Glauber dynamics of the Ising antiferromagnet in a field on the rectangular lattice

Every site of the rectangular lattice (each site has 2 horizontal bonds and 2 vertical bonds) has a spin + or −. A configuration's weight has a factor 9/10 per horizontal bond with equal spins, 1/2 per vertical bond with equal spins and 2 per +. At rate 1 each site is redrawn given the rest. Bound the generator's least nonzero decay rate Δ, for all large periodic systems whose sides are multiples of 6 cells.

All bounds and ranges are rounded outwards (lower limits down, upper ones up). The percentage width comes from the printed bounds.

Dobrushin's bound. A one-site difference between two coupled copies heals at rate 1. It spreads to a neighbour no faster than its influence, the total variation by which it changes that neighbour's law. So Δ ≥ 1 − Σ influence. Throughout, outside neighbours are treated as independent, even if shared or adjacent, which only adds cases. A site's law, as one neighbour (the partner) changes, with one row for each value of its odds:
other neighbours | odds +:− without the partner | P(+) if the partner is +, − | influence (decimals rounded up)
horizontal bond:
horizontal +, vertical ++ | 9:20 | 81/281, 1/3 | 38/843
horizontal +, vertical +− | 9:5 | 81/131, 2/3 | 19/393
horizontal +, vertical −− | 36:5 | 162/187, 8/9 | 38/1683
horizontal −, vertical ++ | 5:9 | 1/3, 50/131 | 19/393
horizontal −, vertical +− | 20:9 | 2/3, 200/281 | 38/843
horizontal −, vertical −− | 80:9 | 8/9, 800/881 | 152/7929
vertical bond:
horizontal ++, vertical + | 81:100 | 81/281, 81/131 | 0.3301
horizontal ++, vertical − | 81:25 | 81/131, 162/187 | 0.2480
horizontal +−, vertical + | 1:1 | 1/3, 2/3 | 1/3
horizontal +−, vertical − | 4:1 | 2/3, 8/9 | 2/9
horizontal −−, vertical + | 100:81 | 50/131, 200/281 | 0.3301
horizontal −−, vertical − | 400:81 | 200/281, 800/881 | 0.1964
Here 1 − (2·19/393 + 2·1/3) gives Δ ≥ 31/131.

Pairs. Minus the generator is a sum H of projectors hₓ = 1 − (conditional average over site x), which commute unless adjacent, so H² ≥ H + Σ{h,h′} over bonds. Also {h,h′} ≥ −c(h + h′), with c the two sites' maximal correlation given the rest. The largest distinct values:
bond | their odds without each other | joint weights | c²
horizontal | 9:5, 9:5 | [[81,50], [50,25]] | 475²/(131·75·131·75) = 361/154449
vertical | 1:1, 1:1 | [[1,2], [2,1]] | 3²/(3·3·3·3) = 1/9
So the largest c on each bond equals the largest influence, and this gains nothing on Dobrushin.

The coefficient of h may depend on the other sites, which h leaves alone. An exact check shows {h,h′} + ah + a′h′ ≥ 0 with these a, listed by the site's odds without its partner, for partner +, −:
vertical bond: 81:100 → 0.31, 0.36; 100:81 → 0.29, 0.39; 400:81 → 0.19, 0.32; 81:25 → 0.24, 0.32; 1:1 → 0.3, 0.38; 4:1 → 0.21, 0.32
horizontal bond: 9:20 → 0.04, 0.05; 36:5 → 0.03, 0.03; 20:9 → 0.05, 0.06; 80:9 → 0.02, 0.03; 9:5 → 0.05, 0.06; 5:9 → 0.05, 0.06
Over its bonds, a site's a add up, for example, to 2·0.31 + 2·0.04 = 0.7 amid horizontal ++, vertical ++; 0.36 + 0.24 + 2·0.05 = 0.7 amid horizontal ++, vertical +−; 2·0.3 + 0.05 + 0.05 = 0.7 amid horizontal +−, vertical ++; 0.38 + 0.21 + 0.05 + 0.06 = 0.7 amid horizontal +−, vertical +−; 2·0.32 + 2·0.03 = 0.7 amid horizontal ++, vertical −−; 2·0.29 + 2·0.06 = 0.7 amid horizontal −−, vertical ++; 0.39 + 0.19 + 2·0.06 = 0.7 amid horizontal −−, vertical +−. The largest possible sum is 0.7, so Δ ≥ 0.3.

Clusters. A semidefinite program shares the products in H² among the bonds and the connected sets of k sites, so that each set's Σb{h,h′} + Σah is ≥ 0 for every boundary. Then Δ ≥ 1 − Σa, summed over the sets that contain a site.
k | shapes | boundary cases | Δ ≥ (each a constant) | Δ ≥ (each a depends on the neighbours) | unknowns in the latter | seconds
2 | 2 | 42 | 0.236 | 0.323 | 24 | 0.02
3 | 3 | 312 | 0.285 | 0.334 | 113 | 0.3
4 | 9 | 2428 | 0.314 | 0.339 | 359 | 26
Without the positive products of non-neighbours, k = 4 gives 0.333.

Upper bound. Δ ≤ ⟨H²⟩/⟨H⟩ for any test function. Take Σεₓuₓ, with u = 1, −1 on +, − and ε alternating in sign. With dₓ = hₓuₓ, the ratio is 1 + 2Σ_bonds Re(ε*ε′)⟨dd′⟩/Σ_sites |ε|²⟨d²⟩. Each average lies between its extremes over all boundary conditions of a surrounding patch:
patch | ⟨d²⟩ | ⟨dd′⟩ horizontal | ⟨dd′⟩ vertical | Δ ≤
8 sites (0.02 s) | 0.688 to 0.857 | 0.0259 to 0.0391 | 0.2 to 0.261 | 0.473
10 sites (0.03 s) | 0.694 to 0.852 | 0.0263 to 0.0387 | 0.202 to 0.257 | 0.465
14 sites (0.05 s) | 0.732 to 0.82 | 0.0282 to 0.0369 | 0.204 to 0.254 | 0.434
20 sites (0.7 s) | 0.748 to 0.815 | 0.0297 to 0.0346 | 0.212 to 0.235 | 0.407
Per cell, the last is 1 + (−2·0.0297 − 2·0.212)/(0.815). So 0.339 ≤ Δ ≤ 0.407, a width of 17% of the upper bound.